Raising a lower bound with T1 and T2 operators, a few at a time: the π electrons of the singlet C=CO[N] with its O–N bond stretched to 1.45 Å

The singlet C₂H₃NO (SMILES C=CO[N], with its heavy atoms numbered from the left), with its O–N bond stretched from 1.26 to 1.45 Å. Bond lengths in Å: C1–C2 1.33. We keep 4 electrons in 4 atom-centred combinations of RHF/cc-pVDZ orbitals, and freeze the other 26. They are 1 = p(C1), 2 = p(C2), 3 = p(O), 4 = p(N).

Let a_p and b_p remove an up and a down electron from orbital p, and E_pq = a_p†a_q + b_p†b_q. Then H = Σ h_pq E_pq + ½ Σ (pq|rs) (E_pq E_rs − δ_qr E_ps) is defined by these rounded integrals, with h_pq = h_qp and (pq|rs) = (qp|rs) = (rs|pq). Any others are set to zero. That can drop small repulsion integrals. With that and the rounding, this H is only a model of the active space. Energies are in millihartree.
h11 = −1124, h22 = −1361, h33 = −1781, h44 = −1009, h12 = −139, h13 = 8, h14 = −4, h23 = −111, h24 = −1, h34 = −89
(11|11) = 600, (11|22) = 338, (11|33) = 211, (11|44) = 175, (22|22) = 627, (22|33) = 335, (22|44) = 202, (33|33) = 802, (33|44) = 334, (44|44) = 734
(12|12) = 7, (23|23) = 4, (34|34) = 3
(11|12) = −11, (11|13) = 5, (11|23) = −4, (22|12) = −13, (22|23) = −4, (33|12) = −6, (33|13) = 5, (33|23) = −7, (33|24) = 3, (33|34) = −13, (44|24) = 2, (44|34) = −11

E₀ is the lowest energy of this finite-basis H for 4 electrons with total spin 0. ⟨H⟩ is linear in the moments γ_pq = ⟨E_pq⟩ and Γ(pq|rs) = ⟨E_pq E_rs⟩ − δ_qr γ_ps, the spin-free one- and two-electron reduced density matrices (RDMs). As H is real, we can take the state to be real, with γ_pq = γ_qp and Γ(pq|rs) = Γ(rs|pq) = Γ(qp|sr). Minimizing ⟨H⟩ over all values of the moments that meet a chosen set of necessary conditions is a semidefinite program, and gives a lower bound (the variational 2-RDM method, or bootstrap).

Our operators are the excitations E_pq, the triplet excitations M_pq = √6 b_p†a_q, the singlet pairs S_pq = b_q a_p + b_p a_q, the triplet pairs T_pq = √6 a_q a_p, the hole pairs S† and T†, and c_p = √2 a_p and c†. The square roots only clear fractions. Averaging a state over all directions of its spin leaves γ and Γ unchanged, so we always do so, for trial states too. Then γ and Γ determine the averages of our operators' products, through ⟨a_p†a_q⟩ = γ_pq/2, ⟨a_p†b_r†b_s a_q⟩ = [2Γ(pq|rs) + Γ(ps|rq)]/6 and ⟨a_p†a_r†a_s a_q⟩ = [Γ(pq|rs) − Γ(ps|rq)]/6, and the same with a and b exchanged.

The N-representability conditions that we impose are:
- Sum rules, two for the number of electrons and one for the total spin: Σ γ_pp = 4, Σ_r Γ(pq|rr) = 3γ_pq and Σ_r Γ(pr|rq) = 0.
- The square O†O has ⟨O†O⟩ ≥ 0 for every real combination O of the operators in a chosen basis, so that their moment matrix ⟨A†B⟩ is positive semidefinite. It has a block for each type of operator, and the constant 1 counts as type E. Complete blocks give the P (S, T), Q (S†, T†) and G (E, M) conditions.

For a cubic operator O, the three-body terms cancel in the anticommutator {O†, O} = O†O + OO†, which we take as its square. So ⟨{O†, O}⟩ ≥ 0 is one more condition on the same moments (Erdahl). Cubic operators in the basis get blocks of their own, with entries ⟨{A†, B}⟩. The blocks Ec and Ma hold the products E_pq c_r (spin 1/2) and M_pq a_r (spin 3/2), and if complete they give the T2 condition. Sc and Ta hold S_pq c_r (spin 1/2) and T_pq a_r (spin 3/2), and give T1. Not all are independent, as S_pq c_r + S_qr c_p + S_rp c_q = 0. As in the T2′ condition, block Ec can also take linear operators L′ and L″, through ⟨(O + L′)†(O + L′) + (O + L″)(O + L″)†⟩ ≥ 0.

This H is small enough to diagonalize, so we do that first. To make a trial state, we take the main kets of the exact lowest state, and optimize and round their amplitudes. This trial state, which we don't normalize, gives an upper bound. In its kets, pq creates the singlet pair a_p†b_q† + a_q†b_p†, and pp creates a_p†b_p†.
ψ = 500|12 33⟩ + 355|11 33⟩ + 314|22 33⟩ + 207|12 34⟩ + 163|22 34⟩ + 130|11 34⟩ − 123|13 22⟩ + 97|11 23⟩ − 77|14 33⟩ − 53|24 33⟩ − 40|14 22⟩ + 34|12 44⟩ − 29|14 23⟩ + 28|22 44⟩ + 24|11 24⟩ + 18|11 44⟩ + 15|11 22⟩ + 12|13 44⟩ + 9|23 44⟩
Its energy is U ≈ −4154.968, and its correlation energy, counted from the determinant of its most occupied natural orbitals, is 37. The orbitals hold 1.02, 1.01, 1.68 and 0.29 electrons. By the gap we mean U minus the lower bound, and by a gain or loss a rise or fall of the lower bound. We also use E₀ to judge our progress and decide when to stop.

We start with every linear and quadratic operator in the basis. The bound is then −4155.865.

At each step we look for single operators or small groups that would rule out the current minimizer, and shortlist them, mainly by cheap estimates that use ψ. We try each candidate by solving again, and keep the one that raises the bound most per operator. Those that we show or work through are picked afterwards: the winner, and a sample that favours large gains and violations. Choices are made before rounding, and ties or very near ties are broken arbitrarily. Gains, losses and computed bounds follow from the rounded gaps, so a very small gain or loss shows as zero. Moments, matrix entries, weights and other diagnostics are each rounded from unrounded values, so they can disagree in the last digits, or show as zero when small. Numbers are computed in floating point unless they are called proved. Proved bounds are rounded outwards, and the windows between them come from the printed numbers, as do percentages. By the minimizer we mean the optimal moments, taken near their analytic centre if they aren't unique.

The dual solution is a certificate: it writes ⟨H⟩ as the bound plus nonnegative terms, such as weighted squares. A term's slack is its value in ψ, so the slacks add up to the gap and show where the bound, or ψ, falls short. In a tight certificate, an operator's square can therefore have a large weight only if the operator nearly annihilates ψ. A certificate's split into squares isn't unique, so squares that we quote in different places can come from different splits.

Step 1. The gap is 0.897. We try 16 candidates, and show 7.
Slack in each block or other part of the certificate, leaving out any that rounds to zero: E 0.32, M 0.24, S 0.08, S† 0.22, T 0.02, T† 0.02.
Gains from some candidates: M11a2, M13a4, M22a3 and M32a3 → 0.051; M11a4, M21a3, M21a4, M31a4 and M41a2 → 0.095; M12a3, M12a4, M22a3, M32a3 and M41a2 → 0.070; S11c3, S11c4 and S12c4 → 0.001; S11c3, S11c4, S12c4, S13c4 and S44c3 → 0.073; S12c3, S13c2, S22c3, S22c4 and S33c2 → 0.079; S12c3, S22c3, S22c4, S23c4 and S44c3 → 0.097.
A larger group can help where its members can't. So when progress is slow, we may also add many of a block's operators at once, and repeatedly drop those that the certificate needs least. Of the groups along the way that are small enough for one step (never over 14) and keep over 15% of the gain that the pruning starts with, we take the one that gains most per operator. Blocks that are hardly violated or lack fewer than four operators are left out. A dash means that the operators added gain too little to be worth pruning, or that pruning left no such group. In block Ec the pruning starts from only 64 of the missing operators.
block | lowest eigenvalue if complete | missing operators | gain from all | group left by pruning | its gain | per operator
Ec | −0.018 | 72 | 0.893 | – | – | –
Ma | −0.018 | 24 | 0.858 | M12a3, M12a4, M13a4, M21a4, M22a3, M23a4, M31a4, M32a4, M33a4, M41a2 | 0.608 | 0.061
Sc | −0.022 | 24 | 0.858 | S11c2, S11c3, S11c4, S13c4, S22c3, S23c1, S24c1, S33c1, S33c2, S34c1, S44c1, S44c2, S44c3 | 0.780 | 0.060
We keep M12a3, M12a4, M13a4, M21a4, M22a3, M23a4, M31a4, M32a4, M33a4 and M41a2.

If a square averages to −v at the minimizer, forcing it up to zero should raise the bound by about kv²/2, where k is its stiffness. A new operator often gains more than that, since it allows other squares too. One extra solve gives the stiffness of every square: 1/k = gᵀ(∇²Φ)⁻¹g, where g is the gradient of that average with respect to the independent moments, and Φ = −μ Σ log det is the interior-point solver's barrier, summed over the blocks and scalar inequalities, at the central path's point with μ = gap/200.

Step 2. The gap is 0.289. We try 21 candidates, and show 10.
Slack by part: E 0.086, M 0.065, S 0.046, S† 0.034, T 0.002, T† 0.002, Ma 0.054.
Terms with most slack, taking at most one from each block: the square of E11 − 0.99 E33 + 0.87 E34 + 0.33 E21 + … with weight 70 has 0.06; the square of M23a4 + 0.55 M12a4 + 0.16 M21a4 + 0.13 M32a4 + … with weight 54 has 0.037; the square of M33 − 0.85 M12 − 0.82 M34 + 0.61 M14 + … with weight 12 has 0.033.
The minimizer has Γ(22|44) = 0.305 (0.301 in ψ). For A = M41a2, B = M41a3, C = M33a4 and D = M12a3,
⟨{A†, A}⟩ = 3γ44 + Γ(11|22) − 2Γ(11|44) − Γ(12|21) − Γ(14|41) − 2Γ(22|44) − Γ(24|42) = 0.13849
⟨{A†, B}⟩ = Γ(11|23) − Γ(12|31) − 2Γ(23|44) − Γ(24|43) = 0.53751, ⟨{B†, B}⟩ = 3γ44 + Γ(11|33) − 2Γ(11|44) − Γ(13|31) − Γ(14|41) − 2Γ(33|44) − Γ(34|43) = 2.1429
⟨{A†, C}⟩ = 0, ⟨{B†, C}⟩ = 3Γ(14|34) = −0.0887, ⟨{C†, C}⟩ = 3γ33 − 3Γ(33|33) − Γ(33|44) − 2Γ(34|43) = 0.147
⟨{A†, D}⟩ = 3Γ(13|14) = 0.0356, ⟨{B†, D}⟩ = −3Γ(12|14) = 0.203, ⟨{C†, D}⟩ = Γ(12|43) + 2Γ(13|42) = 0.033, ⟨{D†, D}⟩ = 3γ11 − 2Γ(11|22) − 2Γ(11|33) − Γ(12|21) − Γ(13|31) + Γ(22|33) − Γ(23|32) = 0.80
So O = A − 0.26B − 0.16C + 0.03D has ⟨{O†, O}⟩ = −0.00040, against 0.0012 in ψ.
Adding M41a3 would give the enlarged matrix the lowest eigenvalue −0.0017, whose eigenvector's square has stiffness 10000, which suggests a gain of 0.014. It gains 0.025.
Other candidates:
add | lowest eigenvector of the enlarged matrix | eigenvalue −v | eigenvector's square in ψ | k | kv²/2 | gain
M11a2 | 0.6 M11a2 − 0.5 M12a4 − 0.4 M21a4 − 0.3 M12a3 + … | −0.0025 | 0.00029 | 5700 | 0.018 | 0.024
M11a4 | 0.6 M13a4 + 0.5 M21a4 + 0.4 M33a4 − 0.2 M11a4 + … | −0.0024 | 0.00027 | 14000 | 0.040 | 0.057
M21a2, M22a4, M42a4 | 0.5 M21a2 − 0.5 M21a4 − 0.4 M12a4 − 0.3 M41a2 + … | −0.0048 | 0.00058 | 8200 | 0.094 | 0.182
M21a2, M42a4 | 0.6 M21a2 − 0.4 M12a4 − 0.3 M21a4 − 0.3 M41a2 + … | −0.0035 | 0.00044 | 9600 | 0.059 | 0.140
M21a2, M42a4, M43a4 | 0.4 M43a4 + 0.4 M12a4 − 0.4 M21a2 + 0.3 M21a4 + … | −0.0047 | 0.00028 | 8400 | 0.093 | 0.160
M22a4 | 0.6 M13a4 + 0.5 M21a4 + 0.4 M33a4 + 0.2 M22a4 + … | −0.0020 | 0.00019 | 19000 | 0.038 | 0.057
M41a4 | 0.6 M12a4 + 0.5 M23a4 − 0.4 M33a4 − 0.2 M41a4 + … | −0.00030 | 0.00085 | 70000 | 0.003 | 0.009
M42a4 | 0.7 M12a4 + 0.5 M21a4 + 0.3 M12a3 − 0.2 M42a4 + … | −0.0016 | 0.0011 | 25000 | 0.032 | 0.047
M42a4, M43a4 | 0.6 M43a4 + 0.5 M12a4 + 0.3 M23a4 + 0.3 M21a4 + … | −0.0037 | 0.00063 | 14000 | 0.10 | 0.131
We keep M21a2 and M42a4. To see why M42a4 and M32a4 go together, note that (M42a4)†|12 34⟩ = (M32a4)†|12 33⟩ and (M42a4)†|14 23⟩ = −(M32a4)†|12 33⟩. In ψ, |12 34⟩, |14 23⟩ and |12 33⟩ have amplitudes 207, −29 and 500, so they cancel in the adjoint of M42a4 − 0.47 M32a4. Its square averages to 0.58 in ψ, against 0.90 for M42a4 alone. The new certificate has M42a4 in the square of M21a2 + 0.69 M13a4 − 0.64 M12a4 + 0.3 M42a4 + …, with weight 24.

Step 3. The gap is 0.149. We try 16 candidates, and show 6.
Slack by part: E 0.064, M 0.023, S 0.014, S† 0.018, Ma 0.030.
Terms with most slack: the square of E33 − 0.95 E34 + 0.42 E22 − 1.25 + … with weight 86 has 0.050; the square of M12a4 + 0.86 M23a4 + 0.6 M21a4 + 0.29 M12a3 + … with weight 34 has 0.023; the square of M21 − 0.9 M34 − 0.6 M22 + 0.57 M31 + … with weight 12 has 0.016.
add | eigenvector | −v | in ψ | k | kv²/2 | gain
M11a4 | 0.5 M13a4 + 0.5 M21a4 + 0.4 M12a4 − 0.2 M11a4 + … | −0.0026 | 0.00060 | 10000 | 0.034 | 0.042
M22a4 | 0.5 M13a4 + 0.5 M21a4 + 0.4 M12a4 + 0.2 M22a4 + … | −0.0023 | 0.00056 | 13000 | 0.034 | 0.042
M31a2 | 0.6 M33a4 + 0.6 M31a2 − 0.4 M13a4 + 0.2 M41a2 + … | −0.00030 | 0.000062 | 52000 | 0.002 | 0.009
M31a3 | 0.8 M41a2 + 0.3 M31a3 − 0.3 M33a4 + 0.2 M12a4 + … | −0.0015 | 0.00008 | 25000 | 0.028 | 0.033
M41a4 | 0.7 M41a2 − 0.3 M41a4 + 0.3 M12a4 − 0.3 M33a4 + … | −0.0014 | 0.00007 | 30000 | 0.029 | 0.033
M42a3 | 0.5 M12a4 + 0.5 M13a4 − 0.4 M42a4 + 0.2 M42a3 + … | −0.0018 | 0.00005 | 19000 | 0.031 | 0.036
We keep M11a4, which takes two electrons from p(C1) and p(N) and puts one into p(C1). Note that (M21a4)†|22 33⟩ = (M11a4)†|12 33⟩. These kets have amplitudes 314 and 500 in ψ, so they cancel in the adjoint of M21a4 − 0.63 M11a4. Its square averages to 0.51 in ψ, against 0.87 for M21a4 alone. The new certificate has M11a4 in the square of M13a4 − 0.93 M21a2 + 0.52 M21a4 − 0.36 M11a4 + …, with weight 27.

Step 4. The gap is 0.107. We try 13 candidates, and show 5.
Slack by part: E 0.046, M 0.013, S 0.006, S† 0.019, Ma 0.023.
add | eigenvector | −v | in ψ | k | kv²/2 | gain
M31a2 | 0.7 M31a2 + 0.4 M12a4 + 0.4 M21a4 + 0.3 M21a2 + … | −0.0011 | 0.00004 | 9300 | 0.006 | 0.024
M31a3 | 0.7 M41a2 + 0.3 M21a4 + 0.3 M12a4 + 0.3 M31a3 + … | −0.0011 | 0.00009 | 27000 | 0.016 | 0.021
M31a3, M41a3, M41a4 | 0.4 M33a4 + 0.4 M41a4 − 0.4 M41a3 − 0.4 M13a4 + … | −0.0020 | 0.00005 | 7900 | 0.016 | 0.029
M41a4 | 0.7 M41a2 + 0.4 M12a4 + 0.3 M21a4 − 0.3 M41a4 + … | −0.0011 | 0.00010 | 25000 | 0.015 | 0.021
M42a3 | 0.6 M42a4 − 0.4 M12a4 − 0.4 M21a4 − 0.3 M42a3 + … | −0.0016 | 0.00004 | 9800 | 0.013 | 0.012
We keep M31a2, which takes two electrons from p(C1) and p(C2) and puts one into p(O). Note that (M31a2)†|14 33⟩ = −(M31a4)†|12 33⟩. These kets have amplitudes −77 and 500 in ψ, so they cancel in the adjoint of M31a2 − 0.15 M31a4. Its square averages to 0.011 in ψ, against 0.062 for M31a2 alone. The new certificate has M31a2 in the square of M13a4 − 0.81 M31a2 − 0.69 M33a4 + 0.23 M31a4 + …, with weight 34.

Step 5. The gap is 0.083. We try 9 candidates, and show 6.
add | eigenvector | −v | in ψ | k | kv²/2 | gain
M11a3 | 0.7 M23a4 + 0.4 M11a3 + 0.4 M33a4 + 0.4 M22a3 + … | −0.00021 | 0.000026 | 64000 | 0.001 | 0.004
M21a3 | 0.5 M21a3 − 0.5 M21a4 + 0.4 M13a4 − 0.3 M41a2 + … | −0.00069 | 0.000050 | 16000 | 0.004 | 0.006
M31a3 | 0.6 M41a2 − 0.4 M31a2 + 0.4 M12a4 + 0.3 M31a3 + … | −0.00068 | 0.000036 | 30000 | 0.007 | 0.008
M41a4 | 0.5 M41a2 + 0.4 M12a4 − 0.4 M31a2 − 0.3 M41a4 + … | −0.00067 | 0.000043 | 27000 | 0.006 | 0.008
M42a3 | 0.6 M42a4 − 0.4 M12a4 − 0.3 M42a3 − 0.3 M32a4 + … | −0.00081 | 0.000029 | 10000 | 0.003 | 0.005
M43a4 | 0.6 M23a4 + 0.5 M43a4 + 0.4 M33a4 + 0.2 M32a4 + … | −0.00026 | 0.000029 | 41000 | 0.001 | 0.004
We keep M31a3, which takes two electrons from p(C1) and p(O) and puts one into p(O).

Step 6. The gap is 0.075. We try 7 candidates.
Terms with most slack: the square of E34 − 0.96 E33 − 0.57 E22 + 1.64 + … with weight 96 has 0.033; the square of S12 − 0.75 S11 − 0.73 S22 + 0.47 S44 + … with weight 43 has 0.014; the square of M12a4 + 0.79 M21a4 + 0.4 M23a4 + 0.33 M12a3 + … with weight 40 has 0.008.
As a check, we then solve for each operator not yet in block Ma, with these gains: M11a2 → 0.002; M11a3 → 0.004; M21a3 → 0.004; M22a4 → 0.000; M32a3 → 0.002; M41a3 → 0.015; M41a4 → 0.000; M42a3 → 0.013; M43a4 → 0.004.
The best of these is also the best of our candidates. We keep M41a3, which takes two electrons from p(C1) and p(O) and puts one into p(N). Note that M31a3|12 34⟩ = −M41a3|12 33⟩ and M31a3|14 23⟩ = M41a3|12 33⟩. In ψ, |12 34⟩, |14 23⟩ and |12 33⟩ have amplitudes 207, −29 and 500, so they cancel in M31a3 + 0.47 M41a3. Its square averages to 0.59 in ψ, against 0.91 for M31a3 alone. The new certificate has M41a3 in the square of M31a3 + 0.69 M41a3 + 0.56 M31a2 − 0.48 M41a2 + …, with weight 25.

With 16 operators added, the bound is −4155.028 and the gap is 0.060. We stop here, because little is left to gain in this way.

To judge what completing one block would gain, we can add up kv²/2 over the negative eigenvectors that it would have at the last minimizer:
block | lowest eigenvalue | Σ kv²/2 | gain
Ec | −0.0019 | 0.10 | 0.056
Ma | −0.00054 | 0.017 | 0.021
Sc | −0.00064 | 0.017 | 0.021
Ta | 0 | 0 | 0.000
Completing every cubic block would leave a gap of 0.004.

To see which of the first 5 choices still matter, we take each out of the final basis in turn:
operators | gain when added | loss if removed now
M12a3, M12a4, M13a4, M21a4, M22a3, M23a4, M31a4, M32a4, M33a4, M41a2 | 0.608 | 0.837
M21a2, M42a4 | 0.140 | 0.068
M11a4 | 0.042 | 0.015
M31a2 | 0.024 | 0.018
M31a3 | 0.008 | 0.016

The sum-of-squares certificate for the conditions that we chose, rounded to rational numbers and verified in exact arithmetic, proves E₀ ≥ −4155.029. These are some of its main squares:
weight | operator | slack
33 | S12† + 0.87 S22† + 0.68 S11† + 0.55 S23† + … | 0.004
62 | M23a4 + 0.67 M41a2 + 0.39 M33a4 − 0.33 M31a2 + … | 0.002
37 | M21a2 − 0.71 M13a4 + 0.36 M31a2 + 0.35 M33a4 + … | 0.0003
32 | M12a4 + 0.92 M21a4 + 0.38 M12a3 + 0.32 M22a3 + … | 0.005
25 | M33a4 + 0.66 M31a2 − 0.46 M31a3 − 0.38 M31a4 + … | 0.0004
19 | M31a3 + 0.68 M41a3 + 0.67 M31a2 + 0.44 M31a4 + … | 0.001
Note that (M33a4)†|11 23⟩ = (M31a4)†|12 33⟩. These kets have amplitudes 97 and 500 in ψ, so they cancel in the adjoint of M33a4 − 0.19 M31a4. Its square averages to 0.028 in ψ, against 0.15 for M33a4 alone.

With the trial state, we have proved −4155.029 ≤ E₀ ≤ −4154.967, a window of 0.062, or 0.17% of ψ's correlation energy. Our earlier diagonalization gave E₀ ≈ −4154.972, so the lower bound is off by 0.057 and the upper by 0.005.